Density-matrix conditions for a Möbius ladder with 5 rungs in the Hubbard model

The 10 sites have one orbital each, and the 15 bonds are 1–2–…–10, 1–6, 1–10, 2–7, 3–8, 4–9 and 5–10. The Hamiltonian is H = −t Σ hᵢⱼ + U Σ nᵢ↑nᵢ↓, where hᵢⱼ = Σσ (c†ᵢσ cⱼσ + h.c.) hops along a bond. Here t = 1 and U = 2, so energies are in units of t.

We bound E₀, the lowest energy of this finite lattice model with 10 electrons and any spin, by minimizing ⟨H⟩ under conditions that every two-electron density matrix obeys. The dual solutions are verified in interval arithmetic.

Bounds are rounded outwards (lower ones down, upper ones up, after a tiny safety margin that can shift even round values). Gaps, gains and their percentages come from the printed numbers.

The one-electron levels are ±3, ±1.618 (twice) and ±0.618 (twice), so 10 free electrons close a shell below a gap of 1.236. The best determinant found gives E₀ ≤ −9.944 and a Lanczos vector of spin 0 over 63,504 determinants gives E₀ ≤ −10.581, a correlation energy of 0.637.

Averaged over spin rotations and the 20 permutations of the sites that preserve H, the one- and two-electron density matrices have 177 distinct entries, which fix ⟨H⟩ and are tied by ⟨Σnᵢ⟩ = 10 and ⟨c†c(Σnᵢ − 10)⟩ = 0. Condition D asks for ⟨A†A⟩ ≥ 0 for every combination A of products cc, which gives blocks of 55 singlet and 45 triplet pairs. Alone, it lets all 45 electron pairs take the ground state of two electrons with the one-body terms divided by 9. That energy is at least −0.6217 for a singlet and −0.5132 for a triplet, so E₀ ≥ 45×(−0.6217) = −27.9765. This puts 9.18 electrons in one orbital.

Q does the same for c†c†, and G for c†c less a constant, with 100 charge and 100 spin operators. T1 and T2 ask for ⟨A†A + AA†⟩ ≥ 0 with A made of ccc or of c†cc, in which three-electron terms cancel; T2 has 1000 spin-½ and 450 spin-3/2 operators. Symmetry splits the blocks further.

conditions | largest block | seconds | E₀ ≥ | gap/correlation energy
DQ | 18 | 0.2 | −11.998 | 222%
DG | 26 | 0.5 | −10.785 | 32%
DQG | 26 | 0.5 | −10.739 | 25%
DQG + T1 | 83 | 3.2 | −10.657 | 12%
DQG + T2 terms within a bond | 27 | 0.7 | −10.739 | 25%
DQG + T2 terms on any two sites | 72 | 0.9 | −10.728 | 23%
DQG + T1 + T2 | 252 | 35 | −10.616 | 5.5%

The optima found violate the missing conditions by these lowest eigenvalues, for A with a unit vector of coefficients over distinct products of spin orbitals.

optimum | Q (singlet, triplet) | G (charge, spin) | T1 (spin ½, 3/2) | T2 (spin ½, 3/2)
D | −3.7, −3.7 | −5.1, −37 | −3.9, −3.9 | −37, −37
DQ | imposed | −0.39, −0.39 | −0.092, −0.035 | −0.46, −0.39
DG | −0.027, −0.0079 | imposed | −0.027, −0.015 | −0.035, −0.020
DQG | imposed | imposed | −0.010, −0.0071 | −0.019, −0.012
DQG + T1 | imposed | imposed | imposed | −0.0089, −0.0025

A most violated T2 operator at the DQG optimum has 0.01%, 29.10% and 70.89% of its weight on one, two and three sites. Of the 0.123 that T1 and T2 gain together, T1 alone brings 67% and T2 within bonds 0%. Taking one block out of DQG lowers its unrounded bound by 0.252 for G's spin block, 0.121 for G's charge block, 0.031 for D's singlets, 0.031 for Q's singlets, 0.002 for D's triplets and 0.002 for Q's triplets. Some of the uncertified optimal moments compare with the symmetry-averaged trial state's as follows.

moment | DQ | DQG | all five | trial state
⟨n₁↑n₁↓⟩ | 0.098 | 0.170 | 0.181 | 0.186
⟨h₁₂⟩ | 1.208 | 1.193 | 1.206 | 1.219
⟨h₁₆⟩ | 0.376 | 0.441 | 0.435 | 0.423
⟨S₁·S₂⟩ | −0.463 | −0.232 | −0.223 | −0.222
⟨S₁·S₆⟩ | −0.048 | −0.041 | −0.037 | −0.036
natural occupation 4 | 1.931 | 1.882 | 1.898 | 1.916
natural occupation 5 | 1.931 | 1.882 | 1.898 | 1.916
natural occupation 6 | 0.069 | 0.118 | 0.101 | 0.084
natural occupation 7 | 0.069 | 0.118 | 0.101 | 0.084

As U varies, the first three rungs give these lower bounds.

U | best determinant | trial spin | E₀ ≤ | DQ | DG | DQG | last gap/correlation energy
−4 | −26.403 | 0 | −27.502 | −180.001 | −28.156 | −28.058 | 51%
1 | −12.444 | 0 | −12.603 | −13.150 | −12.653 | −12.639 | 23%
2 | −9.944 | 0 | −10.581 | −11.998 | −10.785 | −10.739 | 25%
4 | −6.403 | 0 | −7.502 | −10.430 | −8.148 | −8.059 | 51%
8 | −3.574 | 0 | −4.375 | −8.512 | −5.372 | −5.260 | 110%
16 | −1.851 | 0 | −2.335 | −6.426 | −3.143 | −3.072 | 152%